The Neumann gap of a polyomino of 20 squares

· · A · B · ·
· · C D E F G
· · H I J · ·
· · K L M · ·
N O P · Q R ·
· S T · · · ·

With ∂ψ/∂n = 0 on the boundary of these 20 unit squares, the continuum −∇² has λ₁ = 0. Bound λ₂. Where does the comparison with a graph lose?

Bounds are rounded outwards (lower ones down, upper ones up). Widths come from the printed bounds.

Let m be the mean of ψ on a square. Over adjacent pairs, Σ(m − m′)² ≤ ∫|∇ψ|², and the variance within the squares is at most ∫|∇ψ|²/π². Adding the variances between and within them gives 1/λ₂ ≤ 1/a + 1/π², where a is the gap of the squares' graph Laplacian.

Dropping DI, EJ, KL, LM and ST leaves a tree. Join every pair of squares by its path. By Cauchy–Schwarz, 20/a is at most the largest total length of the paths through one link.

link | smaller side | sizes | each side's summed distances to it | total length
CH | ABCDEFG | 7, 13 | 14, 34 | 7×13 + 13×14 + 7×34 = 511
HI | IJLMQR | 6, 14 | 11, 38 | 6×14 + 14×11 + 6×38 = 466
HK | KNOPST | 6, 14 | 11, 38 | 6×14 + 14×11 + 6×38 = 466
CD | BDEFG | 5, 15 | 8, 48 | 5×15 + 15×8 + 5×48 = 435
KP | NOPST | 5, 15 | 6, 52 | 5×15 + 15×6 + 5×52 = 425
DE | BEFG | 4, 16 | 4, 63 | 4×16 + 16×4 + 4×63 = 380
IJ | JMQR | 4, 16 | 6, 53 | 4×16 + 16×6 + 4×53 = 372
JM | MQR | 3, 17 | 3, 69 | 3×17 + 17×3 + 3×69 = 309
OP | NOS | 3, 17 | 2, 68 | 3×17 + 17×2 + 3×68 = 289
MQ | QR | 2, 18 | 1, 86 | 2×18 + 18×1 + 2×86 = 226
EF | FG | 2, 18 | 1, 80 | 2×18 + 18×1 + 2×80 = 214
QR | R | 1, 19 | 0, 104 | 19 + 104 = 123
FG | G | 1, 19 | 0, 98 | 19 + 98 = 117
NO | N | 1, 19 | 0, 86 | 19 + 86 = 105
OS | S | 1, 19 | 0, 86 | 19 + 86 = 105
BE | B | 1, 19 | 0, 82 | 19 + 82 = 101
PT | T | 1, 19 | 0, 72 | 19 + 72 = 91
IL | L | 1, 19 | 0, 62 | 19 + 62 = 81
AC | A | 1, 19 | 0, 60 | 19 + 60 = 79

So a ≥ 20/511 and λ₂ ≥ 0.0389. The full Laplacian has the diagonal (1, 1, 3, 3, 4, 2, 1, 3, 4, 3, 3, 3, 3, 1, 3, 3, 2, 1, 2, 2). With 0.114 taken off it, the pivots are 0.886, 0.886, 1.76, 2.32, 2.33, 1.46, 0.199, 2.12, 2.41, 0.819, 1.89, 0.423, −12.1, 0.886, 1.76, 2.31, 1.88, 0.355, 1.16, 0.0059. Only M's is negative, so a > 0.114 and λ₂ ≥ 0.112. From above, try a bilinear ψ with these corner values:

  ·   ·  −7  −7 −12 −12   ·   ·
  ·   ·  −7  −7 −10 −12 −14 −16
  ·   ·  −4  −5  −7 −10 −15 −16
  ·   ·   1  −1  −4  −6   ·   ·
 23  21  13   6  −4  −6  −6   ·
 23  21  19  17  −6  −6  −6   ·
  ·  21  21  20   ·   ·   ·   ·

Summed from A to T, ∫|∇ψ|² = (0 + 16 + 40 + 76 + 76 + 84 + 16 + 136 + 112 + 112 + 688 + 376 + 24 + 24 + 240 + 580 + 16 + 0 + 16 + 52)/6 = 1342/3, ∫ψ² = (1764 + 4768 + 1210 + 1930 + 3460 + 5892 + 8380 + 250 + 706 + 1696 + 1150 + 196 + 912 + 17436 + 12432 + 7090 + 1096 + 1296 + 15136 + 13366)/36 = 50083/18 and ∫ψ = −1. Without its mean, ψ gives λ₂ ≤ 0.161. On triangles of diameter h, Crouzeix–Raviart elements with Liu's correction, and conforming linear ones, give these lower and upper bounds:

h | edges | lower | upper | width/upper | time
1 | 136 | 0.126 | 0.163 | 23% | 10 ms
1/2 | 512 | 0.136 | 0.151 | 9.9% | 20 ms
1/4 | 1984 | 0.1406 | 0.1463 | 3.9% | 50 ms
1/8 | 7808 | 0.1423 | 0.1446 | 1.6% | 0.2 s (also bounding λ₃ to λ₆)

Test each step on an accurate normalized trial state, of energy 0.1434 (uncertified). Its Σ(m − m′)² is 0.1165, which is 81% of that energy. Its means carry 98.9% of the norm, and their Rayleigh quotient on the graph is 0.118, against a ≈ 0.115. The largest jumps in m are 0.18 at KP, 0.12 at HK, 0.11 at KL and 0.093 at OP.